The order of 2 forms of CClF, by two-sided energy bounds

A. FCCl lies in the yz plane, with z pointing from C to Cl and F on the +y side. It has F–C = 1.29 Å, C–Cl = 1.76 Å and ∠FCCl = 107°. Its state is the lowest ¹A′ in Cs, from 9a′² 10a′² 2a″² 11a′² 3a″² 12a′² 13a′².
B. FCCl lies in the yz plane, with z pointing from C to Cl and F on the +y side. It has F–C = 1.31 Å, C–Cl = 1.70 Å and ∠FCCl = 124°. Its state is the lowest ³A″ in Cs, from 9a′² 10a′² 2a″² 11a′² 3a″² 12a′² 13a′¹ 4a″¹.

At each geometry Ĥ is the Coulomb Hamiltonian of 14 electrons (18 more are frozen) in 10 orbitals: the highest occupied orbitals of restricted Hartree–Fock in cc-pVTZ, and the virtual combinations that complete the STO-3G space by largest overlap. Its rounded integrals define a finite-basis problem, not the continuum one. Bound the energy differences, in mEh, from k Lanczos steps on each Hartree–Fock (HF) determinant. Bounds are rounded outwards. Widths are taken from the printed bounds; other table entries, intermediate steps and diagnostics use unrounded values.

As exceptions, Ritz differences, bounds on differences and percentages based on them come from bounds that are already rounded. The percentage after “at least” is rounded down.

Count each spectrum from its own HF energy (−596.776 Eh for A), so that the first Lanczos element is a₁ = 0. Later diagonal elements are a_k, and off-diagonal ones b_k. β is the second level rounded down, proved by an untimed Cholesky factorization of the whole matrix with its lowest state lifted. Percentages are the largest uncertified weights of excitations.
form | HF energy | states | second level | β | largest part of b₁² | b₁ | a₂ | b₂
A | 0 | 2528 | 76% 3a″ → 4a″ | 231 | 12% 9a′ 2a″ → 4a″ 15a′ | 310.12 | 1813.20 | 941.99
B | 23.91465 | 3486 | 82% 12a′ → 13a′ | 214 | 11% 9a′² → 15a′² | 258.59 | 1865.90 | 773.10

The lowest Ritz value U is an upper bound, and Temple's U − σ²/(β − U) a lower one. Lehmann's, the best from the same moments, is the lowest level after adding the diagonal element that makes β an eigenvalue. Take k = 2. For A, U = 1813.20/2 − √(1813.20²/4 + 310.12²) ≈ −51.57, with the residual σ = 941.99×51.57/√(310.12² + 51.57²) = 154.52, so Temple gives −51.57 − 154.52²/282.57 ≈ −136.1. Lehmann's extra element is 231 + 941.99²/(1813.20 − 231 + 310.12²/231) = 675.0, which gives −118.4. For B, U = 1865.90/2 − √(1865.90²/4 + 258.59²) ≈ −35.17, with the residual σ = 773.10×35.17/√(258.59² + 35.17²) = 104.19, so Temple gives −35.17 − 104.19²/249.17 ≈ −78.8. Lehmann's extra element is 214 + 773.10²/(1865.90 − 214 + 258.59²/214) = 518.3, which gives −72.3.

To enclose the difference between B and A (uncertified, 48.74), start from that of the HF energies, add a bound on the first one's correlation energy, and subtract the opposite bound on the second's. The correlation energies shown use Lehmann's bound:
k | ms | correlation, A | correlation, B | Ritz difference (no bound) | Temple | Lehmann | width/difference
1 | 22 | [−416.4, 0] | [−312.5, 0] | 23.9 | [−288.6, 440.4] | [−288.6, 440.4] | 15
2 | 45 | [−118.4, −51.5] | [−72.3, −35.1] | 40.3 | [−3.4, 125.0] | [3.1, 107.3] | 2.1
3 | 67 | [−81.7, −59.7] | [−49.3, −39.0] | 44.61 | [29.6, 80.2] | [34.3, 66.7] | 0.66
4 | 90 | [−72.7, −62.9] | [−44.4, −40.2] | 46.61 | [39.1, 67.2] | [42.4, 56.5] | 0.29
6 | 140 | [−67.5, −65.0] | [−41.70, −41.05] | 47.86 | [46.68, 53.97] | [47.21, 50.37] | 0.065
8 | 180 | [−66.39, −65.85] | [−41.37, −41.21] | 48.55 | [48.17, 50.26] | [48.39, 49.10] | 0.015
10 | 230 | [−66.18, −66.05] | [−41.304, −41.267] | 48.70 | [48.593, 49.048] | [48.660, 48.828] | 0.0034
12 | 270 | [−66.126, −66.100] | [−41.290, −41.280] | 48.73 | [48.705, 48.797] | [48.724, 48.761] | 0.00076

Against the uncertified −66.11 and −41.29, the printed upper bounds at k = 4 are off by 3.21 and 1.09, which cancel to 2.12 in their difference. In the enclosure they add, along with Lehmann's 6.59 and 3.11, to 14 before its own rounding. The first row to prove that B lies above A is k = 2. Correlation within this space raises the difference by at least 103%.

form | largest weights (uncertified) | correlation, k = 12 | above A | kJ/mol | CCSD(T), kJ/mol
A | 94% RHF | [−66.126, −66.100] | 0 | 0 | 0
B | 97% ROHF | [−41.290, −41.280] | [48.724, 48.761] | [127.92, 128.03] | 149

No other symmetry of the same spin in this space falls below these bounds. The last column, uncertified, correlates the valence electrons in all of cc-pVTZ. It puts B 16% above the middle of its interval, an effect of the small space that the bounds do not cover.